Two-electron density-matrix bounds for triplet thioformaldehyde (H₂CS) with C–H1 at 1.3 Å, (6e, 6o)

The model geometry, chosen for the triplet, is Cs, with these bond lengths in Å: C–S 1.69; each C–H 1.10. Angles: H1–C–H2 119°, H1–C–S 119°. From there C–H1 is set to 1.3 Å, the pieces moving rigidly. H is the Coulomb Hamiltonian of 6 electrons in the 6 natural orbitals of a triplet CASSCF/def2-SVP solution, with 9 inner orbitals kept full. This finite model is defined by its integrals in double precision, and its lower bounds say nothing about the continuum.

Orbitals (main atomic weights):
1: σ(C–H2); H2 1s 42%, C 2p 36%
2: σ(C–H1); H1 1s 43%, C 2p 41%
3: π*(C–S); C 2p 58%, S 3p 39%
4: mixed; S 3p 69%, C 2p 27%
5: σ*(C–H1); H1 1s 51%, C 2p 25%
6: σ*(C–H2); H2 1s 52%, C 2p 31%

The determinant Φ with occupations |221100⟩ and unpaired spins up lies at −436.3048 hartree. E is H's lowest triplet eigenvalue, in millihartree (mEh) from there, and −E will be called the correlation energy. How closely does each positivity condition bound E, and what does it forbid?

Energy bounds are rounded outwards (lower ones down, upper ones up). The gaps and percentages that follow come from the printed numbers, and are rounded down where marked ≥.

⟨H⟩ is linear in the one- and two-electron density matrices (the moments), so its minimum under conditions that every state obeys is a lower bound, here certified in interval arithmetic. The minimizing moments are called the optimum. With annihilators a, occupations n = a†a and their total N, ⟨B†B⟩ ≥ 0 for any linear combination B of monomials aa (D), a†a† (Q) or a†a (G). For aaa (T1) or a†aa (T2), the three-electron terms cancel in ⟨B†B + BB†⟩ ≥ 0. With S_z = S = 1, the sum rules are ⟨X(N↑ − 4)⟩ = ⟨X(N↓ − 2)⟩ = ⟨XS₊⟩ = 0 for X = 1 or a†a. They fix 6 ↑↑, 8 ↑↓ and 1 ↓↓ electron pairs, and 1, 8 and 6 hole pairs. The 948 distinct moments fill blocks of these sizes.
operators | size
D, Q, ΔS_z = 0 | 36
D, Q, ΔS_z = ±1 | 15
G, ΔS_z = 0 | 72
G, ΔS_z = ±1 | 36
T1, ΔS_z = ±1/2 | 90
T1, ΔS_z = ±3/2 | 20
T2, ΔS_z = ±1/2 | 306
T2, ΔS_z = ±3/2 | 90

H couples Φ by V = 156 mEh to a function with occupations |201120⟩ that lies Δ = 1297 above it, so those two alone reach about Δ/2 − √(V² + Δ²/4) = −18. Full CI (189 triplet functions) gives a state Ψ with the leading weights |221100⟩ 0.970, |201120⟩ 0.014, |021102⟩ 0.0066, |211110⟩ 0.0014, |111111⟩ 0.0011, |021111⟩ 0.00085 and occupations 1.980, 1.965, 1.000, 1.000, 0.036, 0.019. Ψ proves E ≤ −42.2358 and is numerically exact, so a lower bound's gap to that is its own slack. Among cheaper upper bounds, CISD (96 functions) gives −41.61 and CISDT (170 functions) gives −41.72, with excitations counted by orbital occupations.

In the ladder, Pauli caps each spin orbital at one electron. An eigenvalue is the least value of a condition's mean square over B with coefficients of norm 1, and the last column has those below −10⁻⁵ of the next two conditions, at each optimum.
conditions | E ≥ | gap | gap over −E | seconds | eigenvalues
D | −1714 | 1671.7642 | 3958% | 0.5 | Q −2.0, G −6.4
D+Pauli | −855 | 812.7642 | 1924% | 0.4 | Q −0.92, G −2.7
DQ | −86.3 | 44.0642 | 104% | 0.5 | G −0.16, T1 −0.062
DG | −44.44 | 2.2042 | 5.2% | 0.8 | Q −0.0099, T1 −0.0099
DQG | −43.527 | 1.2912 | 3.1% | 0.8 | T1 −0.0019, T2 −0.0029
DQG+T1 | −42.3435 | 0.1077 | 0.25% | 1.1 | T2 −0.00014
DQG+T2 | −42.2427 | 0.0069 | 0.016% | 6.5 | –
DQG+T1+T2 | −42.2424 | 0.0066 | 0.016% | 6.9 | –

D alone lets orbital 1 [σ(C–H2)] hold 2.94 electrons, and Pauli closes 51% of the D gap.

The D+Pauli optimum violates Q, for example on orbital 1 [σ(C–H2)]. For B = a†₁↑a†₁↓, B†B = (1−n₁↑)(1−n₁↓) = 1 − n₁↑ − n₁↓ + n₁↑n₁↓ has the mean 0.008 in Ψ, but −0.840 in that optimum. In all, Q closes 95% of the D+Pauli gap. Imposing this inequality alone gives E ≥ −682, or 23% of the gain from Q.

The DQ optimum violates G, for example on orbitals 3 [π*(C–S)] and 4 [mixed]. Take B₁ = a†₄↑a₃↓ and B₂ = a†₃↑a₄↓.
rounded mean of | Ψ | DQ
B₁†B₁ = n₃↓(1−n₄↑) = n₃↓ − n₃↓n₄↑ | 0.001 | 0.002
B₂†B₂ = (1−n₃↑)n₄↓ = n₄↓ − n₃↑n₄↓ | 0.001 | 0.001
B₁†B₂ = a†₃↓a₄↑a†₃↑a₄↓ = −a†₃↑a†₃↓a₄↓a₄↑ | 0.001 | 0.023
In the last column the cross term's size exceeds the Cauchy–Schwarz limit √(0.002×0.001) = 0.001. For B = B₁ − B₂, ⟨B†B⟩ = 0.002 + 0.001 − 2×0.023 = −0.043, against 0.000 in Ψ. In all, G closes 97% of the DQ gap. Imposing this 2×2 block alone gives E ≥ −85.5, or 1.9% of the gain from G. All of G on these 2 orbitals gives E ≥ −85.0, or 3.0% of that gain.

The DG optimum violates Q, for example on orbitals 1 [σ(C–H2)], 2 [σ(C–H1)] and 5 [σ*(C–H1)]. Take B₁ = a†₅↑a†₅↓, B₂ = a†₂↑a†₂↓ and B₃ = a†₁↑a†₁↓.
rounded mean of | Ψ | DG
B₁†B₁ = (1−n₅↑)(1−n₅↓) = 1 − n₅↑ − n₅↓ + n₅↑n₅↓ | 0.9785 | 0.9785
B₂†B₂ = (1−n₂↑)(1−n₂↓) = 1 − n₂↑ − n₂↓ + n₂↑n₂↓ | 0.0149 | 0.0149
B₃†B₃ = (1−n₁↑)(1−n₁↓) = 1 − n₁↑ − n₁↓ + n₁↑n₁↓ | 0.0078 | 0.0081
B₁†B₂ = a₅↓a₅↑a†₂↑a†₂↓ = a†₂↑a†₂↓a₅↓a₅↑ | −0.1160 | −0.1178
B₁†B₃ = a₅↓a₅↑a†₁↑a†₁↓ = a†₁↑a†₁↓a₅↓a₅↑ | −0.0112 | −0.0308
B₂†B₃ = a₂↓a₂↑a†₁↑a†₁↓ = a†₁↑a†₁↓a₂↓a₂↑ | 0.0012 | −0.0034
For B = B₁ + 6B₂ + 4B₃, the last column gives ⟨B†B⟩ = 0.9785 + 36×0.0149 + 16×0.0081 − 12×0.1178 − 8×0.0308 − 48×0.0034 = −0.1787, against 0.2157 in Ψ. In all, Q closes 41% of the DG gap. Imposing this 3×3 block alone gives E ≥ −44.29, or 16% of the gain from Q. All of Q on these 3 orbitals gives E ≥ −44.205, or 26% of that gain.

The DQG optimum violates T1, for example on orbitals 1 [σ(C–H2)], 2 [σ(C–H1)], 5 [σ*(C–H1)] and 6 [σ*(C–H2)]. Take B₁ = a₆↓a₆↑a₂↓, B₂ = a₆↓a₅↑a₁↓ and B₃ = a₅↓a₅↑a₂↓ (braces are anticommutators).
rounded mean of | Ψ | DQG
{B₁†, B₁} = n₂↓n₆↑n₆↓ + (1−n₂↓)(1−n₆↑)(1−n₆↓) = 1 − n₂↓ − n₆↑ − n₆↓ + n₂↓n₆↑ + n₂↓n₆↓ + n₆↑n₆↓ | 0.02465 | 0.02361
{B₂†, B₂} = n₁↓n₅↑n₆↓ + (1−n₁↓)(1−n₅↑)(1−n₆↓) | 0.00213 | 0.00137
{B₃†, B₃} = n₂↓n₅↑n₅↓ + (1−n₂↓)(1−n₅↑)(1−n₅↓) | 0.00058 | 0.00069
{B₁†, B₂} = [n₆↓ + (1−n₆↓)]a†₂↓a†₆↑a₅↑a₁↓ = a†₂↓a†₆↑a₅↑a₁↓ | 0.00287 | 0.00466
{B₁†, B₃} = [n₂↓ + (1−n₂↓)]a†₆↑a†₆↓a₅↓a₅↑ = a†₆↑a†₆↓a₅↓a₅↑ | 0.00177 | 0.00272
{B₂†, B₃} = [n₅↑ + (1−n₅↑)]a†₁↓a†₆↓a₅↓a₂↓ = a†₁↓a†₆↓a₅↓a₂↓ | −0.00033 | −0.00036
For B = B₁ − 3B₂ − 3B₃, the last column gives ⟨B†B + BB†⟩ = 0.02361 + 9×0.00137 + 9×0.00069 − 6×0.00466 − 6×0.00272 − 18×0.00036 = −0.00861, against 0.01526 in Ψ. In all, T1 closes 92% of the DQG gap. Imposing this 3×3 block alone gives E ≥ −43.499, or 2.4% of the gain from T1. All of T1 on these 4 orbitals gives E ≥ −43.141, or 33% of that gain.

The DQG optimum violates T2, for example on orbitals 1 [σ(C–H2)], 2 [σ(C–H1)] and 6 [σ*(C–H2)]. Take B₁ = a†₂↓a₆↓a₂↑ and B₂ = a†₂↓a₆↓a₁↑.
rounded mean of | Ψ | DQG
{B₁†, B₁} = n₂↑(1−n₂↓)n₆↓ + (1−n₂↑)n₂↓(1−n₆↓) = n₂↓ − n₂↑n₂↓ + n₂↑n₆↓ − n₂↓n₆↓ | 0.00108 | 0.00159
{B₂†, B₂} = n₁↑(1−n₂↓)n₆↓ + (1−n₁↑)n₂↓(1−n₆↓) | 0.00176 | 0.00141
{B₁†, B₂} = [(1−n₂↓)n₆↓ − n₂↓(1−n₆↓)]a†₂↑a₁↑ = −(n₂↓ − n₆↓)a†₂↑a₁↑ | −0.00052 | −0.00161
In the last column the cross term's size exceeds the Cauchy–Schwarz limit √(0.00159×0.00141) = 0.00150. For B = B₁ + B₂, ⟨B†B + BB†⟩ = 0.00159 + 0.00141 − 2×0.00161 = −0.00022, against 0.00180 in Ψ. In all, T2 closes 99.5% of the DQG gap. Imposing this 2×2 block alone gains next to nothing. All of T2 on these 3 orbitals gives E ≥ −43.508, or 1.5% of the gain from T2.

T2 closes 94% of the DQG+T1 gap. Its eigenvalue −0.00014 at that optimum belongs to B = 0.41 n₅↓a₂↑ + 0.41 a†₂↓a₅↓a₂↑ + 0.26 n₅↑a₂↑ − 0.24 n₂↑a₅↑ − 0.20 n₂↓a₂↑ + …

The optima's moments, here and above, are uncertified. In this selection, n with no arrow counts both spins, and S is an orbital's spin.
rounded mean of | Ψ | DQG+T1+T2 | DQG+T1 | DQG | DQ
n₁ | 1.980 | 1.980 | 1.980 | 1.979 | 1.952
n₂ | 1.965 | 1.965 | 1.965 | 1.963 | 1.951
n₃ | 1.000 | 1.000 | 1.000 | 1.000 | 0.999
n₄ | 1.000 | 1.000 | 1.000 | 1.000 | 1.000
n₅ | 0.036 | 0.036 | 0.036 | 0.037 | 0.049
n₆ | 0.019 | 0.019 | 0.019 | 0.020 | 0.048
a†₅↑a†₅↓a₂↓a₂↑ | −0.116 | −0.116 | −0.116 | −0.117 | −0.162
a†₆↑a†₆↓a₁↓a₁↑ | −0.081 | −0.081 | −0.082 | −0.083 | −0.156
a†₅↑a†₅↓a₁↓a₁↑ | −0.011 | −0.011 | −0.011 | −0.018 | −0.021
S₃·S₄ | 0.248 | 0.248 | 0.248 | 0.248 | 0.243

So −42.2424 ≤ E ≤ −42.2358. CISD provably holds at least 41.61/43.527 ≥ 95.5% of the correlation energy by DQG, and 41.61/42.2424 ≥ 98.5% by DQG+T1+T2.